Temple's inequality by Wick ordering in two dimensions

(a) A particle in two dimensions has H = −∇² + V with V = x⁴/10 − x²y²/5 + y⁴/2 (ħ²/2m = 1). E₀ is its lowest energy. Enclose E₀ from the mean and variance of H in a Gaussian.
(b) As in (a), with V = x⁴/10 − x²y²/5 + y⁴/2 + y².
(c) As in (a), with V = x⁴/10 − x²y²/5 + y⁴/2 + 4y².

Bounds are rounded outwards (lower ones down, upper ones up), and energy variances are rounded up. Gaps and percentages come from the rounded numbers as printed.

(a) The ground state is unchanged by every reversal of coordinates that keeps V; let E₁ be the next such level. With V₀ = 4x²/9 + 4y²/9,
  V − V₀ = (1/10)(x² − y² − 20/9)² + (2/5)(y² − 10/9)² − 80/81
V₀'s first such excited state is the one that grows as x² times its Gaussian, at 2/3 + 2/3 + 4/3 + 4/3 = 4, so E₁ ≥ 4 − 80/81 > 3 = ρ. If E₁ ≥ ρ, then (H − E₀)(H − ρ) ≥ 0, so a state of mean energy η < ρ and variance σ² gives Temple's bounds η − σ²/(ρ − η) ≤ E₀ ≤ η.

If a Gaussian φ² gives x the variance α, the Wick powers :x²: = x² − α, :x³: = x³ − 3αx and :x⁴: = x⁴ − 6αx² + 3α² are orthogonal, with ⟨(:xⁿ:)²⟩ = n!αⁿ. Mixed powers are their products. In them, the constant term of Hφ/φ is η and the rest gives σ².

Take φ = e^(−x²/2 − y²/2), with variances (1/2, 1/2). Then
  Hφ/φ = x⁴/10 − x²y²/5 + y⁴/2 − x² − y² + 2
    = (1/10):x⁴: − (1/5):x²y²: + (1/2):y⁴: − (4/5):x²: + (2/5):y²: + 7/5
  σ² = (1/10)²(3/2) + (1/5)²(1/4) + (1/2)²(3/2) + (4/5)²(1/2) + (2/5)²(1/2) ≤ 0.8
with 47% of that from :y⁴:. So η = 7/5 and E₀ ≥ 7/5 − 0.8/(3 − 7/5) = 9/10 = 0.9.

Take φ = e^(−3x²/8 − 5y²/8), with variances (2/3, 2/5). Then
  Hφ/φ = x⁴/10 − x²y²/5 + y⁴/2 − 9x²/16 − 25y²/16 + 2
    = (1/10):x⁴: − (1/5):x²y²: + (1/2):y⁴: − (97/400):x²: − (119/240):y²: + 33/25
  σ² = (1/10)²(128/27) + (1/5)²(64/225) + (1/2)²(384/625) + (97/400)²(8/9) + (119/240)²(8/25) ≤ 0.344
with 45% of that from :y⁴:. So η = 33/25 and E₀ ≥ 33/25 − 0.344/(3 − 33/25) = 1171/1050 > 1.115.

So 1.115 ≤ E₀ ≤ 1.320, a gap of 16% of the zero-point energy. Numerically (uncertified) E₀ ≈ 1.2549. On the same scale the lower bounds 0.900 and 1.115 miss it by 28% and 11%, and the upper bounds 1.400 and 1.320 by 12% and 5.2%.

(b) With V₀ = 4x²/9 + y²,
  V − V₀ = (1/10)(x² − y² − 20/9)² + (2/5)(y² − 5/9)² − 50/81
V₀'s first such excited state is the one that grows as x² times its Gaussian, at 2/3 + 1 + 4/3 + 4/3 = 13/3, so E₁ ≥ 13/3 − 50/81 > 37/10 = ρ.

Take φ = e^(−x²/2 − 3y²/4), with variances (1/2, 1/3). Then
  Hφ/φ = x⁴/10 − x²y²/5 + y⁴/2 − x² − 5y²/4 + 5/2
    = (1/10):x⁴: − (1/5):x²y²: + (1/2):y⁴: − (23/30):x²: − (7/20):y²: + 43/24
  σ² = (1/10)²(3/2) + (1/5)²(1/9) + (1/2)²(8/27) + (23/30)²(1/2) + (7/20)²(2/9) ≤ 0.415
with 71% of that from :x²:. So η = 43/24 and E₀ ≥ 43/24 − 0.415/(37/10 − 43/24) = 43259/27480 > 1.574.

Take φ = e^(−3x²/8 − 3y²/4), with variances (2/3, 1/3). Then
  Hφ/φ = x⁴/10 − x²y²/5 + y⁴/2 − 9x²/16 − 5y²/4 + 9/4
    = (1/10):x⁴: − (1/5):x²y²: + (1/2):y⁴: − (11/48):x²: − (23/60):y²: + 617/360
  σ² = (1/10)²(128/27) + (1/5)²(16/81) + (1/2)²(8/27) + (11/48)²(8/9) + (23/60)²(2/9) ≤ 0.209
with 35% of that from :y⁴:. So η = 617/360 and E₀ ≥ 617/360 − 0.209/(37/10 − 617/360) > 1.608.

So 1.608 ≤ E₀ ≤ 1.714, a gap of 6.3% of the zero-point energy. Numerically (uncertified) E₀ ≈ 1.6744. On the same scale the lower bounds 1.574 and 1.608 miss it by 6.0% and 4.0%, and the upper bounds 1.792 and 1.714 by 7.0% and 2.4%.

(c) With V₀ = 4x²/9 + 4y²,
  V − V₀ = (1/10)(x² − y² − 20/9)² + (2/5)(y² − 5/9)² − 50/81
V₀'s first such excited state is the one that grows as x² times its Gaussian, at 2/3 + 2 + 4/3 + 4/3 = 16/3, so E₁ ≥ 16/3 − 50/81 > 47/10 = ρ.

Take φ = e^(−x²/2 − y²), with variances (1/2, 1/4). Then
  Hφ/φ = x⁴/10 − x²y²/5 + y⁴/2 − x² + 3
    = (1/10):x⁴: − (1/5):x²y²: + (1/2):y⁴: − (3/4):x²: + (13/20):y²: + 423/160
  σ² = (1/10)²(3/2) + (1/5)²(1/16) + (1/2)²(3/32) + (3/4)²(1/2) + (13/20)²(1/8) ≤ 0.375
with 75% of that from :x²:. So η = 423/160 and E₀ ≥ 423/160 − 0.375/(47/10 − 423/160) > 2.461.

Take φ = e^(−7x²/20 − 21y²/20), with variances (5/7, 5/21). Then
  Hφ/φ = x⁴/10 − x²y²/5 + y⁴/2 − 49x²/100 − 41y²/100 + 14/5
    = (1/10):x⁴: − (1/5):x²y²: + (1/2):y⁴: − (229/2100):x²: + (113/700):y²: + 1879/735
  σ² = (1/10)²(15000/2401) + (1/5)²(2500/21609) + (1/2)²(5000/64827) + (229/2100)²(50/49) + (113/700)²(50/441) ≤ 0.102
with 61% of that from :x⁴:. So η = 1879/735 and E₀ ≥ 1879/735 − 0.102/(47/10 − 1879/735) > 2.508.

So 2.508 ≤ E₀ ≤ 2.557, a gap of 1.9% of the zero-point energy. Numerically (uncertified) E₀ ≈ 2.5400. On the same scale the lower bounds 2.461 and 2.508 miss it by 3.1% and 1.3%, and the upper bounds 2.644 and 2.557 by 4.1% and 0.67%.